Bounds on the lowest ²Σ⁺ and ⁴Π levels of BeLi⁴⁺ at R = 0.25 bohr

Three electrons move in the continuum around fixed nuclei: Be and Li are a distance R apart, where R = 0.25. In atomic units Ĥ = h₁ + h₂ + h₃ + 1/r₁₂ + 1/r₁₃ + 1/r₂₃, with h = −∇²/2 − 4/r_Be − 3/r_Li. Energies omit the nuclear repulsion, 12/0.25 = 48. The point group is C∞v, of whose rotations about the z axis only multiples of 45° are used to sort the states. In each of the sectors ²Σ⁺ (totally symmetric) and ⁴Π (transforming like x), the levels are E₀ ≤ E₁ ≤ …, with each multiplet counted once. Enclose E₀.

Bounds are rounded outwards (lower ones and ρ down, upper ones up). Percentage gaps come from the printed numbers.

The simplest bound unites the centres. With the hydrogen-like g_A = −∇²/2 − 7/r_A, h = (4/7)g_Be + (3/7)g_Li, so dropping the repulsion and filling each g's shells gives at least −55.125 for doublets (1s² 2s) and −36.75 for quartets (1s 2s 2p). The states of h below −1.28 are counted by the eigenvalues above 1 of its Birman–Schwinger kernel. Expanding that in 1300 Sturmians, with a bound on the rest, shows that eigenvalue number 31 is at most 0.894, so there are only 30: 10×σ + 6×π + 3×δ + φ. Gaussian orbitals |i⟩ approximate those, and 5×σ + 3×π + δ more allow for correlation. Bounds on their residuals prove h ≥ Σ eᵢ|i⟩⟨i| − 1.28(1 − P), where P projects on all 43. These are the main ones used below, with their radius about the centre of charge, their mean inverse distance from each kind of centre (which shows where they sit) and their e:

orbital | √⟨r²⟩ | ⟨1/r_Be⟩ | ⟨1/r_Li⟩ | e
1σ | 0.319 | 4.77 | 4.27 | −18.680
2σ | 0.709 | 2.05 | 2.12 | −6.729
1π | 0.819 | 1.63 | 1.61 | −5.877
3σ | 1.06 | 1.43 | 1.36 | −5.320
4σ | 1.8 | 0.86 | 0.87 | −2.887
5σ | 1.6 | 0.79 | 0.79 | −2.750
2π | 1.6 | 0.78 | 0.79 | −2.735
1δ | 1.6 | 0.76 | 0.76 | −2.698
3π | 2.0 | 0.74 | 0.74 | −2.649
1φ | 2.7 | 0.43 | 0.43 | −1.527

Without repulsion a configuration has its bare energy, the sum of its e. Bazley's projection restores part of the repulsion: by Cauchy–Schwarz, 1/r₁₂ is at least the operator that is (Q r₁₂ Q)⁻¹ on a set Q of orbital pairs and 0 elsewhere. One use of it is to split Ĥ into pairs, as half the sum of hᵢ + hⱼ + 2/rᵢⱼ. Each term is then above −22.498 (³Σ⁺) as a triplet and −31.536 (¹Σ⁺) as a singlet. That gives (3/4)(−22.498 − 31.536) ≥ −40.526 for doublets, which have on average 3/2 pairs of each kind, and (3/2)(−22.498) ≥ −33.747 for quartets, whose three pairs are all triplets. With the three projected repulsions kept together, a state with an electron outside P is only known to lie above the other two electrons' bound plus that electron's −1.28. That is a ceiling on the bounds, at −34.370 − 1.28 = −35.650 for doublets and −23.897 − 1.28 = −25.177 for quartets. With all pairs in Q, the sectors with the lowest bounds are:

sector | lowest configuration | bare | configurations | E₀ ≥
²Σ⁺ | (1σ)² 2σ | −18.680 − 18.680 − 6.729 = −44.089 | 2990 | −38.062
²Π | (1σ)² 1π | −18.680 − 18.680 − 5.877 = −43.237 | 4382 | −37.586
²Δ | (1σ)² 1δ | −18.680 − 18.680 − 2.698 = −40.058 | 3284 | −35.764
²Φ | (1σ)² 1φ | −18.680 − 18.680 − 1.527 = −38.887 | 2238 | ceiling
⁴Π | 1σ 2σ 1π | −18.680 − 6.729 − 5.877 = −31.286 | 2070 | −27.406
⁴Σ⁺ | 1σ 2σ 3σ | −18.680 − 6.729 − 5.320 = −30.729 | 1265 | −27.325
⁴Σ⁻ | 1σ (1π)² | −18.680 − 5.877 − 5.877 = −30.434 | 1020 | −26.780
⁴Δ | 1σ 2σ 1δ | −18.680 − 6.729 − 2.698 = −28.107 | 1523 | −25.329
⁴Φ | 1σ 1π 1δ | −18.680 − 5.877 − 2.698 = −27.255 | 1030 | ceiling

The next bare energies in ²Σ⁺ are (1σ)² 3σ at −42.680, (1σ)² 4σ at −40.247 and (1σ)² 5σ at −40.110. The next bare energies in ⁴Π are 1σ 1π 3σ at −29.877, 1σ 2σ 2π at −28.144 and 1σ 2σ 3π at −28.058. With Q limited to pairs of the lowest orbitals (120 s in all), the ceiling and the first two levels' bounds are:

orbitals | ²Σ⁺ ceiling | E₀ ≥ | E₁ ≥ | ⁴Π ceiling | E₀ ≥ | E₁ ≥
2 | −36.160 | −40.201 | −38.865 | −25.838 | −29.965 | −29.879
4 | −36.147 | −40.188 | −38.852 | −25.367 | −28.684 | −27.780
5 | −36.083 | −38.768 | −38.161 | −25.350 | −27.753 | −26.980
7 | −36.077 | −38.706 | −38.151 | −25.312 | −27.715 | −26.977
13 | −36.072 | −38.696 | −38.142 | −25.310 | −27.667 | −26.928
18 | −36.053 | −38.657 | −38.085 | −25.296 | −27.649 | −26.896
30 | −36.044 | −38.647 | −38.065 | −25.294 | −27.636 | −26.875
36 | −35.960 | −38.494 | −37.922 | −25.244 | −27.542 | −26.781
43 | −35.650 | −38.062 | −37.546 | −25.177 | −27.406 | −26.695

For a normalized ψ of K symmetrized correlated Gaussians, λ = ⟨Ĥ⟩ is an upper bound and r = (Ĥ − λ)ψ is the residual. If λ < ρ ≤ E₁, then (Ĥ − E₀)(Ĥ − ρ) ≥ 0, which gives Temple's E₀ ≥ λ − ‖r‖²/(ρ − λ). Even with half its kinetic energy, h is certified to stay above −30. So with T the electrons' kinetic energy and any s > 0, Ĥ + c ≥ (T + s)/2 for c = 90 + s/2. Dividing the product by Ĥ + c discounts the residual's short wavelengths, and gives the weighted bound E₀ ≥ λ − μ(ρ + c)/(ρ − λ) for a certified μ ≥ 2⟨r|(T + s)⁻¹|r⟩. Both norms are rounded up far enough to cover the rounding of λ.

²Σ⁺ has ρ = −37.55, s = 20 and c = 100:

K | λ | ‖r‖² | μ | Temple's bound | weighted bound | seconds
4 | −37.122 | 169 | 0.440 | no bound | no bound | 0.2
8 | −37.258 | 122 | 0.181 | no bound | no bound | 0.3
16 | −37.626 | 147 | 0.383 | −1971.9 | −352.342 | 0.7
32 | −37.775 | 92.3 | 0.107 | −448.0 | −67.474 | 2.0
64 | −37.813 | 49.8 | 0.0293 | −227.2 | −44.771 | 6.1
128 | −37.824 | 26.9 | 0.00660 | −136.0 | −39.329 | 20
256 | −37.826 | 13.4 | 0.00134 | −86.4 | −38.130 | 84

In the last row ρ − λ = 0.276, so the weighted bound subtracts 0.00134·62.45/0.276 ≤ 0.304.

⁴Π has ρ = −26.695, s = 20 and c = 100 (its Gaussians also reach ⁴Φ, which Bazley's bound puts above −25.177):

K | λ | ‖r‖² | μ | Temple's bound | weighted bound | seconds
4 | −26.398 | 133 | 0.541 | no bound | no bound | 0.2
8 | −26.603 | 65.8 | 0.120 | no bound | no bound | 0.4
16 | −27.190 | 85.6 | 0.269 | −200.2 | −67.027 | 1.4
32 | −27.320 | 59.1 | 0.0757 | −121.9 | −36.199 | 4.3
64 | −27.350 | 30.2 | 0.0208 | −73.5 | −29.678 | 12
128 | −27.358 | 17.8 | 0.00530 | −54.3 | −27.944 | 38
256 | −27.359 | 7.90 | 0.00158 | −39.3 | −27.534 | 130

In the last row ρ − λ = 0.664, so the weighted bound subtracts 0.00158·73.305/0.664 ≤ 0.175.

Here are the lower bounds together. In brackets is each one's gap to the best upper bound, relative to the ionization energy (the ion's ground energy, from a separate trial function, less this level's upper bound: −34.186 + 37.826 = 3.640 for ²Σ⁺) and the mean electron repulsion (3.636 for ⁴Π).

method | ²Σ⁺ | ⁴Π
united centres | −55.125 (475%) | −36.75 (258%)
bare | −44.089 (172%) | −31.286 (108%)
pairs | −40.526 (74%) | −33.747 (176%)
Bazley, 43 orbitals | −38.062 (6.5%) | −27.406 (1.3%)
Temple | −86.4 (1334%) | −39.3 (328%)
weighted | −38.130 (8.4%) | −27.534 (4.8%)
E₀ ∈ | [−38.062, −37.826] | [−27.406, −27.359]

⁴Π − ²Σ⁺ is in [10.420, 10.703], and the first row whose bound on ⁴Π proves that order is "united centres". Adding 48 for the centres puts ²Σ⁺ above 9.938, at least 28.035 above separated ground-state Be²⁺ + Li²⁺ (at most −(4 − 5/16)² − 9/2 ≤ −18.097, by a screened 1s² trial function). The lowest doublet is ²Σ⁺, as the same methods give ²Π ≥ −37.586, ²Δ ≥ −35.764 and at least −35.650 in every other sector. The lowest quartet is ⁴Π, as the same methods give ⁴Σ⁺ ≥ −27.325, ⁴Σ⁻ ≥ −26.780, ⁴Δ ≥ −25.329 and at least −25.177 in every other sector. The last trial functions have these means, which are not bounds (Σ runs over the electrons or their pairs, and equivalent centres are averaged):

state | kinetic energy | r₁₂ | Σ1/rᵢⱼ | Σ1/r_Be | Σ1/r_Li
²Σ⁺ | 28.714 | 0.759 | 5.768 | 10.696 | 9.841
⁴Π | 22.713 | 1.02 | 3.636 | 7.867 | 7.414